Low levels of a rounded cone in two dimensions, bounded by tangent power laws

In the continuum in two dimensions, H = −∇² + V(r) (ħ = 1, mass ½), with V(r) = 0.2√(1 + r²). A level (n,ℓ) has n radial nodes and angular momentum ℓ. Bound (0,0), (0,1), (1,0), (0,2), (1,1), (0,3), (2,0), (1,2) and (0,4), with errors relative to each level's kinetic energy.

Bounds are rounded outwards (lower ones down, upper ones up). Errors and gaps come from the printed numbers.

Here V′ = 0.2r/√(1 + r²) is positive, and V″ = 0.2/(1 + r²)^(3/2). If V is a convex function of h(r), each tangent c + a h lies below V and bounds every level from below, by min–max. Concavity gives upper bounds. Any contact radius t is valid. The tables round the best t, and give the tangent's a and c, the level in the potential a h, and the bound that results. Errors are measured from the middle of the node count's intervals, in the last table.

For h = −1/r, rV″ + 2V′ = 0.2r(3 + 2r²)/(1 + r²)^(3/2) is positive, so V is convex in h. Then a = 0.2t³/√(1 + t²) and c = 0.2(1 + 2t²)/√(1 + t²). The Coulomb levels give E ≥ c − 0.25a²/N², with N = n + ℓ + 0.5. This is best where t³V′ = 0.2t⁴/√(1 + t²) equals 2N².
level | N | t | a | c | level of a h | lower | error
(0,0) | 0.5 | 1.45 | 0.34616 | 0.5910 | −0.1198 | 0.471 | 99%
(0,1) | 1.5 | 2.9 | 1.590 | 1.1618 | −0.2809 | 0.880 | 43%
(1,0) | 1.5 | 2.9 | 1.590 | 1.1618 | −0.2809 | 0.880 | 100%
(0,2) | 2.5 | 4 | 3.1045 | 1.6007 | −0.3855 | 1.215 | 27%
(1,1) | 2.5 | 4 | 3.1045 | 1.6007 | −0.3855 | 1.215 | 69%
(0,3) | 3.5 | 5 | 4.903 | 2.0004 | −0.4906 | 1.509 | 20%
(2,0) | 2.5 | 4 | 3.1045 | 1.6007 | −0.3855 | 1.215 | 99.7%
(1,2) | 3.5 | 5 | 4.903 | 2.0004 | −0.4906 | 1.509 | 53%
(0,4) | 4.5 | 5.9 | 6.864 | 2.3602 | −0.5817 | 1.778 | 16%

For h = r², rV″ − V′ = −0.2r³/(1 + r²)^(3/2) is negative, so V is concave in h. Then a = 0.1/√(1 + t²) and c = 0.1(2 + t²)/√(1 + t²). The oscillator gives E ≤ c + M√a, with M = 4n + 2ℓ + 2. This is best where t³V′ = 0.2t⁴/√(1 + t²) equals 0.5M².
level | M | t | a | c | level of a h | upper | error
(0,0) | 2 | 2.2 | 0.04138 | 0.2830 | 0.4068 | 0.690 | 20%
(0,1) | 4 | 3.5 | 0.02747 | 0.3915 | 0.6630 | 1.055 | 12%
(1,0) | 6 | 4.5 | 0.02169 | 0.4827 | 0.8837 | 1.367 | 19%
(0,2) | 6 | 4.5 | 0.02169 | 0.4827 | 0.8837 | 1.367 | 8.5%
(1,1) | 8 | 5.5 | 0.017889 | 0.5769 | 1.0700 | 1.647 | 17%
(0,3) | 8 | 5.5 | 0.017889 | 0.5769 | 1.0700 | 1.647 | 6.5%
(2,0) | 10 | 6.3 | 0.015677 | 0.6536 | 1.2521 | 1.906 | 19%
(1,2) | 10 | 6.3 | 0.015677 | 0.6536 | 1.2521 | 1.906 | 14%
(0,4) | 10 | 6.3 | 0.015677 | 0.6536 | 1.2521 | 1.906 | 5.3%

For h = r, V″ = 0.2/(1 + r²)^(3/2) is positive, so V is convex in h. Then a = 0.2t/√(1 + t²) and c = 0.2/√(1 + t²). By scaling, E ≥ c + ε a^(2/3), where ε is a node-count bound for −∇² + r.
level | ε | t | a | c | level of a h | lower | error
(0,0) | 1.7372 | 2.1 | 0.180572 | 0.08599 | 0.55499 | 0.640 | 7.0%
(0,1) | 2.872 | 3.3 | 0.191405 | 0.05800 | 0.95386 | 1.0118 | 1.5%
(1,0) | 3.6702 | 4.2 | 0.19456 | 0.0463 | 1.2323 | 1.278 | 3.0%
(0,2) | 3.8175 | 4.4 | 0.195027 | 0.04432 | 1.28383 | 1.3281 | 0.57%
(1,1) | 4.493 | 5.2 | 0.1964013 | 0.03777 | 1.51810 | 1.5558 | 1.3%
(0,3) | 4.6581 | 5.3 | 0.196532 | 0.03708 | 1.57458 | 1.6116 | 0.29%
(2,0) | 5.1697 | 5.9 | 0.19719 | 0.0334 | 1.7514 | 1.784 | 1.9%
(1,2) | 5.2629 | 6 | 0.197279 | 0.03288 | 1.78352 | 1.8164 | 0.71%
(0,4) | 5.429 | 6.2 | 0.1974482 | 0.031846 | 1.840865 | 1.87271 | 0.16%

A validated node count gives the true levels. They are shown with the gap between the best bounds above, the uncertified kinetic energy and mean radius, and the local power 1 + rV″/V′ there:
level | E between | envelope gap | ⟨T⟩ | ⟨r⟩ | power
(0,0) | 0.6529 and 0.6530 | 27% | 0.184 | 2.05 | 1.19
(0,1) | 1.01651 and 1.01652 | 14% | 0.317 | 3.33 | 1.08
(1,0) | 1.2903 and 1.2904 | 22% | 0.409 | 4.23 | 1.05
(0,2) | 1.33053 and 1.33054 | 9.1% | 0.427 | 4.39 | 1.05
(1,1) | 1.56257 and 1.56258 | 18% | 0.504 | 5.16 | 1.04
(0,3) | 1.61313 and 1.61314 | 6.7% | 0.525 | 5.34 | 1.03
(2,0) | 1.7950 and 1.7951 | 21% | 0.582 | 5.93 | 1.03
(1,2) | 1.82063 and 1.82064 | 15% | 0.593 | 6.03 | 1.03
(0,4) | 1.873710 and 1.873711 | 5.4% | 0.613 | 6.22 | 1.03

Of the eight steps between these levels in order of energy, the envelopes prove (0,0) < (0,1), (0,1) < (1,0), (0,2) < (1,1) and (0,3) < (2,0).